Exact dimer ground states of a spin-1 chain with one dimer per cell

Each cell n ∈ ℤ has spins aₙ and bₙ of length 1 (ħ = 1), in that order. With Tₙ = aₙ + bₙ,

H = D + λV, D = Σₙ 0.5 Tₙ², V = Σₙ [bₙ·Tₙ₊₂ + 2 aₙ₊₁·Tₙ + bₙ₊₁·Tₙ].

Singlets on these dimers have energy 0. Bracket the range −λ₋ ≤ λ ≤ λ₊ in which no state is lower.

Bounds are rounded outwards (lower ones down, upper ones up), but values after ≈ are rounded to the nearest. Percentages come from the printed bounds.

If C is a spin, or a sum of spins, outside a dimer of total spin T, and has length at most ℓ, then −r T²/2 ≤ C·T ≤ ℓ T²/2, with r = 1 for ℓ = ½ and ℓ + 1 otherwise, the triplet being the worst case. H ≥ 0 as long as each dimer's term in D pays for its terms in λV.

For λ > 0, the terms of V, grouped by dimer, obey (bₙ₋₂ + aₙ₊₁ + bₙ₊₁)·Tₙ + aₙ₊₁·Tₙ ≥ −(4 + 2) Tₙ²/2, so λ₊ ≥ 1/6. H is also the sum of the translates of

0.1 T₁² + 0.225 T₂² + 0.175 T₃² + λ[b₁·T₃ + a₂·T₁ + a₃·T₂ + 0.5 b₂·T₁ + 0.5 b₃·T₂],

which on a₁…b₃ first turns negative at |λ| = 0.2635 for total spin 0, 0.2682 for 1, 0.3873 for 2 and 0.7040 for 3 (and no sooner for any other), so λ₊ ≥ 0.263.

Any state with ⟨λV⟩ < 0 wins once |λ| > ⟨D⟩/|⟨V⟩|. Trial states that gained little or nothing are left out. As a product state that repeats every cell, couple b₁ with a₂ to a singlet, so that ⟨b₁·a₂⟩ = −2. Per cell this has ⟨D⟩ = 2 and ⟨V⟩ = −4, so λ₊ ≤ 1/2. The best state of a finite run, with singlets elsewhere, gives λ₊ ≤ 0.4681 on a₁…b₃ (total spin 0) and 0.4145 on a₁…b₄ (0). Matrix-product states of bond dimension χ give λ₊ ≤ 0.6849/1.6967 ≤ 0.4037 (χ = 8), 0.36725/0.98269 ≤ 0.3738 (χ = 16) and 0.4314/1.1830 ≤ 0.3647 (χ = 32). Sharing each term among its copies in a cluster, equally or optimally, gives these lower bounds on λ₊:

best cluster tried of each length | equal shares | optimized | short of 0.3647 by | time
b₁…b₃ | 0.241 | 0.241 | 34% | 0.02 s
a₁…b₃ | 0.255 | 0.263 | 28% | 0.05 s
b₁…b₄ | 0.258 | 0.292 | 20% | 0.2 s
a₁…b₄ | 0.269 | 0.300 | 18% | 3 s

So 0.3 ≤ λ₊ ≤ 0.3647. The lower bound comes from the row a₁…b₄, and the upper from the state with χ = 32, by separate certificates that are not printed.

For λ < 0, the terms of −V, grouped by dimer, obey −(bₙ₋₂ + aₙ₊₁ + bₙ₊₁)·Tₙ − aₙ₊₁·Tₙ ≥ −(3 + 1) Tₙ²/2, so λ₋ ≥ 1/4. H is also the sum of the translates of

0.25 T₂² + 0.25 T₃² + λ[b₁·T₃ + 2 a₃·T₂ + b₃·T₂],

which on b₁…b₃ first turns negative at |λ| = 0.5000 for total spin 2, 0.3767 for 3, 0.4000 for 4 and 0.3750 for 5 (and no sooner for any other), so λ₋ ≥ 0.375.

As a product state that repeats every cell, point a₁, b₁ up. Per cell this has ⟨D⟩ = 3 and ⟨V⟩ = 8, so λ₋ ≤ 3/8 ≈ 0.3750. So λ₋ = 3/8 exactly.